Bounds on the charge gap of a C₁₂H₈ hydrocarbon with one triangle, one hexagon and one heptagon in the Hubbard model

The molecule is C₁₂H₈, with the SMILES C1=CC=C2C=C3C=C3C=C2C=C1. Its 12 carbons, numbered in that order, have one π orbital each, and the 14 bonds are 1–2–…–12, 1–12, 4–10 and 6–8. The Hamiltonian is H = −t Σ hᵢⱼ + U Σ nᵢ↑nᵢ↓, where hᵢⱼ = Σσ (c†ᵢσ cⱼσ + h.c.) hops along a bond. Here t = 1 and U = 3, so energies are in units of t.

E(N) is the lowest energy of this finite lattice model with N π electrons and any spin. We bound Δ = E(13) + E(11) − 2E(12), the model's ionization energy less its electron affinity.

Bounds are rounded outwards (lower ones down, upper ones up). Differences and percentages come from the printed numbers.

The Hückel levels are −2.491, −2, −1.414 (twice), −0.802, 0, 0.555, 0.657, 1.414 (twice), 1.834 and 2.247, so 12 free electrons close a shell below a gap of 0.555. Atom by atom, the frontier orbitals are (0.41, 0, −0.41, 0, 0.41, 0, −0.41, 0, 0.41, 0, −0.41, 0) at 0 and (0, 0.48, −0.27, −0.33, 0.12, 0.27, 0, −0.27, −0.12, 0.33, 0.27, −0.48) at 0.555.

energy | N = 11 | N = 12 | N = 13 | second difference
free electrons | −16.242 | −16.242 | −15.687 | 0.555
least interaction energy | 0 | 0 | 3 | 3
best determinant found (upper bounds) | −9.077 | −7.485 | −5.539 | 0.354
Lanczos vector (upper bounds) | −10.383 | −8.890 | −6.824 | 0.573

The Lanczos vectors have spins 1/2, 0 and 1/2. To prove Δ > 0, lower bounds on E(11) and E(13) must add up to more than 2×(−8.890) = −17.780. For each N we minimize ⟨H⟩ over moments for which ⟨A†B⟩ is a positive semidefinite matrix and ⟨A†(Σnᵢ − N)⟩ = 0, averaging over the symmetry (2↔12, 3↔11, 4↔10, 5↔9, 6↔8), and verify the dual solution in interval arithmetic. For N = 11 and 13 every multiplet has a member with total Sᶻ = ½, so that is fixed too. Rung 0 draws A and B from 1, cᵢσ, nᵢ, nᵢ↑nᵢ↓, cᵢ↑cᵢ↓ and the spins Sᵢ, and each later rung adds a family, all together with adjoints, spin-rotated images and i ↔ j.

rung | added | most moments | seconds | E(11) ≥ | E(12) ≥ | E(13) ≥ | Δ ≥ | Δ ≤
0 | – | 474 | 0.8 | −16.234 | −15.997 | −12.635 | −11.089 | 14.787
1 | nᵢ↓cᵢ↑ on the 12 atoms | 680 | 1.4 | −11.325 | −10.187 | −8.123 | −1.668 | 3.167
2 | Sᶻᵢcⱼ↑ + S⁻ᵢcⱼ↓ on the 14 bonds | 1621 | 10 | −10.835 | −9.517 | −7.462 | −0.517 | 1.827
3 | Sᶻᵢcₖ↑ + S⁻ᵢcₖ↓ on the 17 pairs i, k two bonds apart | 3734 | 74 | −10.688 | −9.302 | −7.314 | −0.222 | 1.397

No rung decides the sign of Δ, which the trial states put at 0.573. The last brackets on the three energies are 0.305, 0.412 and 0.490 wide, which makes that on Δ 1.619 wide, or 283% of the trial states' |Δ|.

Rung 2 gives these bounds when it is told less about the sector.

rung 2 with | E(11) ≥ | E(12) ≥ | E(13) ≥ | Δ ≥ | Δ ≤
no condition on Sᶻ | −10.898 | −9.517 | −7.496 | −0.614 | 1.827
only ⟨Σnᵢ⟩ = N | −10.898 | −9.517 | −7.496 | −0.614 | 1.827

These are some of the last rung's uncertified moments, with the symmetry-averaged trial states' in brackets.

moment | N = 11 | N = 12 | N = 13
⟨n₁⟩ | 0.947 (0.955) | 1.016 (1.027) | 1.085 (1.074)
⟨n₂⟩ | 0.942 (0.947) | 1.005 (0.987) | 1.082 (1.087)
⟨n₃⟩ | 0.942 (0.949) | 1.016 (1.027) | 1.099 (1.109)
⟨n₄⟩ | 0.919 (0.915) | 0.994 (0.981) | 1.084 (1.081)
⟨n₅⟩ | 0.967 (0.976) | 1.046 (1.066) | 1.123 (1.135)
⟨n₆⟩ | 0.846 (0.834) | 0.948 (0.930) | 1.037 (1.028)
⟨n₇⟩ | 0.818 (0.800) | 0.966 (0.990) | 1.063 (1.044)
Σ⟨nᵢ↑nᵢ↓⟩ | 1.279 (1.412) | 1.621 (1.791) | 2.185 (2.384)

For other values of U rung 2 gives:

U | E(11) | E(12) | E(13) | Δ ≥ | trial Δ | Δ ≤
1 | [−14.010, −13.921] | [−13.499, −13.377] | [−12.492, −12.345] | 0.252 | 0.488 | 0.732
2 | [−12.231, −11.970] | [−11.284, −10.915] | [−9.780, −9.392] | −0.181 | 0.468 | 1.206
4 | [−9.751, −9.132] | [−8.125, −7.329] | [−5.449, −4.607] | −0.542 | 0.919 | 2.511
8 | [−7.242, −6.339] | [−4.878, −4.141] | [0.888, 2.032] | 1.928 | 3.975 | 5.449
16 | [−5.395, −4.496] | [−2.581, −2.152] | [10.606, 11.731] | 9.515 | 11.539 | 12.397